The hyperfine ground state of a donor with 53 nuclei

A spin 1/2, S₁, has H = Σ A S₁·I (model values, MHz) with 1 × ⁷⁵As (I = 3/2, A = 60), 4 × ²⁹Si (I = 1/2, A = 30), 6 × ²⁹Si (I = 1/2, A = 24), 6 × ²⁹Si (I = 1/2, A = 15), 12 × ²⁹Si (I = 1/2, A = 12) and 24 × ²⁹Si (I = 1/2, A = 2). Bound the lowest energy E₀.

Bounds are rounded outwards (lower ones down, upper ones up), term by term in the sums for δ. Errors come from the printed bounds.

E₀ is at least the sum of the minima of H's parts, and for spins a ≤ b a dot product lies between −a(b+1) and ab. Nucleus by nucleus, E₀ ≥ −60×(1/2)×(3/2 + 1) − 4×30×(1/2)×(1/2 + 1) − 6×24×(1/2)×(1/2 + 1) − 6×15×(1/2)×(1/2 + 1) − 12×12×(1/2)×(1/2 + 1) − 24×2×(1/2)×(1/2 + 1) = −484.5.

Call the groups' total spins S₂ to S₇. A star of bonds has no sign problem, so by Perron–Frobenius the ground state has each at its largest size, K = 3/2 for S₂, 4×1/2 = 2 for S₃, 6×1/2 = 3 for S₄, 6×1/2 = 3 for S₅, 12×1/2 = 6 for S₆ and 24×1/2 = 12 for S₇. Lieb–Mattis gives its total spin, S = |3/2 + 2 + 3 + 3 + 6 + 12 − 1/2| = 27. The collinear state gives E₀ ≤ −(1/2)×(60×3/2 + 30×2 + 24×3 + 15×3 + 12×6 + 2×12) = −181.5, and group by group E₀ ≥ −60×(1/2)×(3/2 + 1) − 30×(1/2)×(2 + 1) − 24×(1/2)×(3 + 1) − 15×(1/2)×(3 + 1) − 12×(1/2)×(6 + 1) − 2×(1/2)×(12 + 1) = −253.

Slice the couplings into nested layers, each with one coupling to a sum of spins S(…):
  30 S₁·S₂ ≥ −30×(1/2)×(3/2 + 1) = −37.5
  6 S₁·S(2,3) ≥ −6×(1/2)×(7/2 + 1) = −13.5
  9 S₁·S(2,3,4) ≥ −9×(1/2)×(13/2 + 1) = −33.75
  3 S₁·S(2,3,4,5) ≥ −3×(1/2)×(19/2 + 1) = −15.75
  10 S₁·S(2…6) ≥ −10×(1/2)×(31/2 + 1) = −82.5
  2 S₁·S(2…7) ≥ −2×(1/2)×(55/2 + 1) = −28.5
So E₀ ≥ −211.5.

For spin 1/2 and A > 0 the ground state has every group up and the central spin down, mixed with single flip-flops. Its energy is −ΣAK/2 − δ, where the secular equation reads δ = Σ A²K/(2ΣAK + 2δ − A). Here 2ΣAK = 726 and A²K = 60²×3/2 = 5400, 30²×2 = 1800, 24²×3 = 1728, 15²×3 = 675, 12²×6 = 864, 2²×12 = 48. The right side falls with δ, so upper and lower bounds alternate, starting from half the largest A:
  δ ≤ 30 gives δ ≥ 5400/726 + 1800/756 + 1728/762 + 675/771 + 864/774 + 48/784 ≥ 7.43 + 2.38 + 2.26 + 0.87 + 1.11 + 0.06 = 14.11
  δ ≥ 14.11 gives δ ≤ 5400/694.22 + 1800/724.22 + 1728/730.22 + 675/739.22 + 864/742.22 + 48/752.22 ≤ 7.78 + 2.49 + 2.37 + 0.92 + 1.17 + 0.07 = 14.8
  δ ≤ 14.8 gives δ ≥ 5400/695.6 + 1800/725.6 + 1728/731.6 + 675/740.6 + 864/743.6 + 48/753.6 ≥ 7.763 + 2.48 + 2.361 + 0.911 + 1.161 + 0.063 = 14.739
  δ ≥ 14.739 gives δ ≤ 5400/695.478 + 1800/725.478 + 1728/731.478 + 675/740.478 + 864/743.478 + 48/753.478 ≤ 7.765 + 2.482 + 2.363 + 0.912 + 1.163 + 0.064 = 14.749
So E₀ ≥ −(726/4 + 14.749) = −196.249, and E₀ ≤ −196.239.

From above, couple spins of sizes a and b to c (a ⊗ b → c), step by step. In a coupled state Sᵢ acts as gᵢS(X) (projection theorem), with g = 1 at first. Joining X to Y adds the energy G times the product S(X)·S(Y), where G = Σ A gᵢgⱼ over the bonds between them:
  Align S(2…6) to 31/2: g = 3/31 for spin 3/2, 4/31 for spin 2, 6/31 for spin 3 and 12/31 for spin 6.
  S₁ with S(2…6), 1/2 ⊗ 31/2 → 15: product (240 − 0.75 − 255.75)/2 = −8.25, G = 60×(3/31) + 30×(4/31) + 24×(6/31) + 15×(6/31) + 12×(12/31) = 678/31, energy −11187/62; g scales by (0.75 − 8.25)/240 = −1/32 and 33/32.
  S(1…6) with S₇, 15 ⊗ 12 → 27: product (756 − 240 − 156)/2 = 180, G = 2×(−1/32) = −0.0625, energy −11.25.
So E₀ ≤ −11187/62 − 11.25 < −191.68, with S = 27.

Diagonalizing 7 states certifies −196.2451 ≤ E₀ ≤ −196.2450 MHz. Measured from the upper end, and relative to the 14.745 that it gains below the collinear state, the errors are 1955% for nuclei, 385% for groups, 103% for layers, 0.027% for δ's lower bound on E₀ and 31% for the coupled state. At total Sᶻ = 27, ⟨Sᶻ⟩ ≈ −0.460 for S₁, 1.479 for S₂, 1.993 for S₃, 2.994 for S₄, 2.998 for S₅, 5.997 for S₆ and 12.000 for S₇, which add up to it apart from rounding.